Limits on short-range order in an alloy on the Shastry–Sutherland lattice

The infinite Shastry–Sutherland lattice has sites (1,−2), (−2,−1), (2,1), (−1,2), repeated with periods (6,0) and (0,6), with metric R² = x² + y². A fraction θ of the sites hold solute atoms (n = 1), and the rest host atoms (n = 0). Each symmetry class of pairs has a mean P = ⟨nᵢnⱼ⟩ and a Warren–Cowley parameter α = (P − θ²)/(θ − θ²).

class | R² | example | pairs per site
1 | 8 | (4,−1) to (2,1) | 1/2
2 | 10 | (2,1) to (−1,2) | 2
4 | 32 | (1,−2) to (5,2) | 1/2
5 | 34 | (1,−2) to (−4,1) | 2

Bound α₅ from both sides, over all arrangements with (θ, α₁, α₂, α₄) = (1/5, −0.25, −0.25, −0.1), (1/2, 0.35, −0.25, −0.05), (1/4, 0.5, 0.6, 0.25), (2/5, 0.75, 0.2, −0.15), (1/2, 0, −0.3, −0.1), (1/4, 0.35, −0.05, −0.05), (2/5, −0.6, 0.1, 0.7), (1/5, 0.05, −0.2, 0.2) or (1/5, −0.05, 0.4, −0.2).

An inequality that holds in every state of a small cluster can be averaged over all the cluster's symmetry images. That makes it a linear constraint on the moments (θ, P₁, P₂, P₄, P₅) in any configuration, periodic or not. Below, a, b, c, … are the values on a cluster's sites, in order, and brackets give the classes of their pairs. Coexisting domains of periodic structures attain any weighted mean of their moments.

For (1/5, −0.25, −0.25, −0.1), P = (1 + 4α)/25.
Trivially P₁ ≥ 0, so α₁ ≥ −1/4. Let I be the pure host, with moments (0, 0, 0, 0, 0). Let II be solute atoms only where y ≡ 1, 2, 5, 16 mod 18 (12-site cell), with moments (1/3, 0, 1/6, 1/3, 1/12). The mixture (2/5) I + (3/5) II attains it.
On the pair a (4,−1), b (2,1) [in class 1], L₁ = ⟨b(1−a)⟩ = θ − P₁ ≥ 0.
P₁ = θ − L₁ ≤ 1/5, so α₁ ≤ 1. Let III be the pure solute, with moments (1, 1, 1, 1, 1). The mixture (4/5) I + (1/5) III attains it.

Now fix α₁ = −0.25, so that P₁ = 0.
Trivially P₂ ≥ 0, so α₂ ≥ −1/4. Let IV be solute atoms only where y ≡ 1, 5 mod 9 (12-site cell), with moments (1/3, 0, 0, 1/3, 1/6). The mixture (2/5) I + (3/5) IV attains it.
On the triangle a (2,1), b (−1,2), c (1,4) [bc in class 1; ab, ac in 2], the integer N = b+c−a has ⟨N⟩ = θ and ⟨N²⟩ = 3θ + 2P₁ − 4P₂, so N(N−1) ≥ 0 gives L₂ = θ + P₁ − 2P₂ ≥ 0.
P₂ = (θ + P₁ − L₂)/2 ≤ 1/10, so α₂ ≤ 3/8. Let V be solute atoms only where y ≡ 2 mod 3 (4-site cell), with moments (1/2, 0, 1/4, 0, 1/4). The mixture (3/5) I + (2/5) V attains it.

Now fix α₂ = −0.25, so that P₁ = 0 and P₂ = 0.
Trivially P₄ ≥ 0, so α₄ ≥ −1/4. Let VI be solute atoms only where x + y ≡ 2 mod 3 (4-site cell), with moments (1/4, 0, 0, 0, 0). The mixture (1/5) I + (4/5) VI attains it.
On (1,−2), (5,2) [in class 4], L₃ = ⟨b(1−a)⟩ = θ − P₄ ≥ 0.
P₄ = θ − L₃ ≤ 1/5, so α₄ ≤ 1. The mixture (2/5) I + (3/5) IV attains it.

Now fix α₄ = −0.1, so that P₁ = 0, P₂ = 0 and P₄ = 3/125.
Trivially P₅ ≥ 0, so α₅ ≥ −1/4. Let VII be solute atoms only where y ≡ 0 mod 4 (8-site cell), with moments (1/4, 0, 0, 1/4, 0). The mixture (1/5) I + (88/125) VI + (12/125) VII attains it.
On (4,−1), (−1,2), (1,4) [bc in 1; ab, ac in 5], (b+c−a)(b+c−a−1) ≥ 0 gives L₄ = θ + P₁ − 2P₅ ≥ 0.
P₅ = (θ + P₁ − L₄)/2 ≤ 1/10, so α₅ ≤ 3/8. Let VIII be solute atoms only where y ≡ 1, 8 mod 12 (8-site cell), with moments (1/4, 0, 0, 0, 1/8). The mixture (28/125) I + (88/125) VIII + (9/125) IV attains it. These bounds on α₅ span 50% of a lone pair's range, −1/4 to 1.

For (1/2, 0.35, −0.25, −0.05), P = (1 + α)/4, so P₁ = 27/80, P₂ = 3/16 and P₄ = 19/80.
On the sites of L₄, (a+b+c−1)(a+b+c−2) ≥ 0 gives L₅ = 1 − 3θ + P₁ + 2P₅ ≥ 0.
P₅ = (3θ + L₅ − 1 − P₁)/2 ≥ 13/160, so α₅ ≥ −27/40. Let IX be solute atoms only where y ≡ 0, 3 mod 4 (8-site cell), with moments (1/2, 0, 1/4, 1/2, 1/4). Let X be solute atoms only where y ≡ 1, 2, 10, 11 mod 12 (8-site cell), with moments (1/2, 1/4, 3/8, 1/4, 1/8). Let XI be solute atoms only where y ≡ 1, 2, 4 mod 9 (12-site cell), with moments (1/2, 1/3, 1/4, 0, 1/12). Let XII be solute atoms only where x ≡ 0 mod 2 (4-site cell), with moments (1/2, 1/2, 0, 1/2, 0). The mixture (9/80) IX + (9/80) X + (15/32) XI + (49/160) XII attains it.
On (4,−1), (2,1), (−1,2) [ab in 1; bc in 2; ac in 5], (b+c−a)(b+c−a−1) ≥ 0 gives L₆ = θ − P₁ + P₂ − P₅ ≥ 0.
P₅ = θ − P₁ + P₂ − L₆ ≤ 7/20, so α₅ ≤ 2/5. Let XIII be solute atoms only where x − y ≡ 1, 3 mod 8 (16-site cell), with moments (1/2, 1/4, 1/8, 1/2, 3/8). Let XIV be solute atoms only where y ≡ 1, 2, 4, 7, 14, 17 mod 18 (12-site cell), with moments (1/2, 1/3, 1/4, 0, 5/12). The mixture (3/160) I + (3/10) XIII + (21/40) XIV + (11/80) XII + (3/160) III attains it. These bounds on α₅ span 54% of a lone pair's range, −1 to 1.

For (1/4, 0.5, 0.6, 0.25), P = (1 + 3α)/16, so P₁ = 5/32, P₂ = 7/40 and P₄ = 7/64.
On the sites of L₆, (a−b+c)(a−b+c−1) ≥ 0 gives L₇ = θ − P₁ − P₂ + P₅ ≥ 0.
P₅ = P₁ + P₂ + L₇ − θ ≥ 13/160, so α₅ ≥ 1/10. Let XV be solute atoms only at (2,1), (−1,2), (1,4), (−2,5), with periods (12,0), (0,12) (16-site cell), with moments (1/4, 1/8, 1/8, 1/8, 0). Let XVI be solute atoms only where y ≡ 1, 8, 10, 11 mod 12 (8-site cell), with moments (1/2, 1/2, 1/4, 0, 1/4). The mixture (153/320) I + (3/40) XV + (27/80) X + (3/32) XVI + (1/64) III attains it.
P₅ = (θ + P₁ − L₄)/2 ≤ 13/64, so α₅ ≤ 3/4. The mixture (3/5) I + (9/80) V + (3/160) IX + (27/160) XIV + (1/10) III attains it. These bounds on α₅ span 49% of a lone pair's range, −1/3 to 1. They rule out α₅ = 0.

For (2/5, 0.75, 0.2, −0.15), P = (4 + 6α)/25, so P₁ = 17/50, P₂ = 26/125 and P₄ = 31/250.
P₅ = P₁ + P₂ + L₇ − θ ≥ 37/250, so α₅ ≥ −1/20. The mixture (12/25) XV + (6/125) XII + (54/125) XVI + (1/25) III attains it.
P₅ = θ − P₁ + P₂ − L₆ ≤ 67/250, so α₅ ≤ 9/20. The mixture (27/100) I + (9/25) XIV + (27/250) XII + (24/125) XVI + (7/100) III attains it. These bounds on α₅ span 30% of a lone pair's range, −2/3 to 1.

For (1/2, 0, −0.3, −0.1), P = (1 + α)/4, so P₁ = 1/4, P₂ = 7/40 and P₄ = 9/40.
P₅ = (3θ + L₅ − 1 − P₁)/2 ≥ 1/8, so α₅ ≥ −1/2. The mixture (1/4) V + (3/20) IX + (3/10) XI + (3/10) XII attains it.
P₅ = (θ + P₁ − L₄)/2 ≤ 3/8, so α₅ ≤ 1/2. Let XVII be solute atoms only where y ≡ 1, 5, 8, 10 mod 12 (8-site cell), with moments (1/2, 1/4, 1/8, 1/4, 3/8). The mixture (9/80) IV + (1/16) V + (3/5) XVII + (3/16) XIV + (3/80) III attains it. These bounds on α₅ span 50% of a lone pair's range, −1 to 1.

For (1/4, 0.35, −0.05, −0.05), P = (1 + 3α)/16, so P₁ = 41/320, P₂ = 17/320 and P₄ = 17/320.
Trivially P₅ ≥ 0, so α₅ ≥ −1/3. Let XVIII be solute atoms only where y ≡ 1, 8 mod 9 (12-site cell), with moments (1/3, 1/3, 0, 0, 0). The mixture (3/40) I + (11/40) VI + (17/40) XV + (9/40) XVIII attains it.
P₅ = θ − P₁ + P₂ − L₆ ≤ 7/40, so α₅ ≤ 3/5. Let XIX be solute atoms only where x − y ≡ 0, 1, 8 mod 9 (12-site cell), with moments (1/3, 1/6, 0, 1/6, 1/6). Let XX be solute atoms only where y ≡ 0, 2 mod 5 (20-site cell), with moments (2/5, 1/5, 1/10, 0, 3/10). The mixture (59/160) I + (27/160) XIX + (3/8) XX + (1/20) XIII + (3/80) XIV attains it. These bounds on α₅ span 70% of a lone pair's range, −1/3 to 1.

For (2/5, −0.6, 0.1, 0.7), P = (4 + 6α)/25, so P₁ = 2/125, P₂ = 23/125 and P₄ = 41/125.
On a (4,−1), b (2,1), c (−1,2), d (1,4) [ab, cd in 1; bc, bd in 2; ac, ad in 5], N = a+b+c+d has ⟨N⟩ = 4θ and ⟨N²⟩ = 4θ + 4P₁ + 4P₂ + 4P₅, so (N−1)(N−2) ≥ 0 gives L₈ = 1 − 4θ + 2P₁ + 2P₂ + 2P₅ ≥ 0.
P₅ = (4θ + L₈ − 1 − 2P₁ − 2P₂)/2 ≥ 1/10, so α₅ ≥ −1/4. Let XXI be solute atoms only where y ≡ 1, 2 mod 9 (12-site cell), with moments (1/3, 0, 1/6, 0, 0). Let XXII be solute atoms only at (1,−8), (2,−5), (5,−4), (−5,−2), (1,−2), (−2,−1), (2,1), (−1,2), (5,2), (−5,4), (−2,5), (−1,8), with periods (12,12), (12,−12) (32-site cell), with moments (3/8, 0, 3/16, 3/8, 1/16). The mixture (8/125) VII + (27/125) XXI + (48/125) XXII + (38/125) IX + (4/125) XII attains it.
P₅ = (θ + P₁ − L₄)/2 ≤ 26/125, so α₅ ≤ 1/5. The mixture (21/125) I + (18/125) IV + (18/125) V + (66/125) IX + (2/125) III attains it. These bounds on α₅ span 27% of a lone pair's range, −2/3 to 1.

For (1/5, 0.05, −0.2, 0.2), P = (1 + 4α)/25, so P₁ = 6/125, P₂ = 1/125 and P₄ = 9/125.
Trivially P₅ ≥ 0, so α₅ ≥ −1/4. The mixture (39/125) I + (56/125) VI + (12/125) VII + (6/125) XXI + (12/125) XII attains it.
On the sites of L₈, N = b+c+d−a has ⟨N⟩ = 2θ and ⟨N²⟩ = 4θ + 4P₂ − 4P₅, so N(N−1) ≥ 0 gives L₉ = θ + 2P₂ − 2P₅ ≥ 0.
P₅ = (θ + 2P₂ − L₉)/2 ≤ 27/250, so α₅ ≤ 17/40. The mixture (44/125) I + (32/125) VIII + (3/25) IV + (24/125) XIX + (2/25) XX attains it. These bounds on α₅ span 54% of a lone pair's range, −1/4 to 1.

For (1/5, −0.05, 0.4, −0.2), P = (1 + 4α)/25, so P₁ = 4/125, P₂ = 13/125 and P₄ = 1/125.
On a (−1,−4), b (1,−2), c (4,−1), d (2,1), e (5,2), f (7,4), add these lines, whose means follow the arrows:
  b + e → 2θ
  cd − (ab + ef) → −P₁
  −(bc + bd + ce + de) → −4P₂
  be → P₄
  ac + ad + cf + df → 4P₅
Over 2⁶ states the least sum is 0, so L₁₀ = 2θ − P₁ − 4P₂ + P₄ + 4P₅ ≥ 0.
P₅ = (P₁ + 4P₂ + L₁₀ − 2θ − P₄)/4 ≥ 1/100, so α₅ ≥ −3/16. The mixture (113/250) I + (111/250) XXI + (4/125) X + (9/125) XI attains it.
P₅ = (θ + P₁ − L₄)/2 ≤ 29/250, so α₅ ≤ 19/40. The mixture (76/125) I + (39/125) V + (9/125) XIV + (1/125) III attains it. These bounds on α₅ span 53% of a lone pair's range, −1/4 to 1.

The searches whose results were kept took 0.2 s, with candidate clusters and inequalities already listed.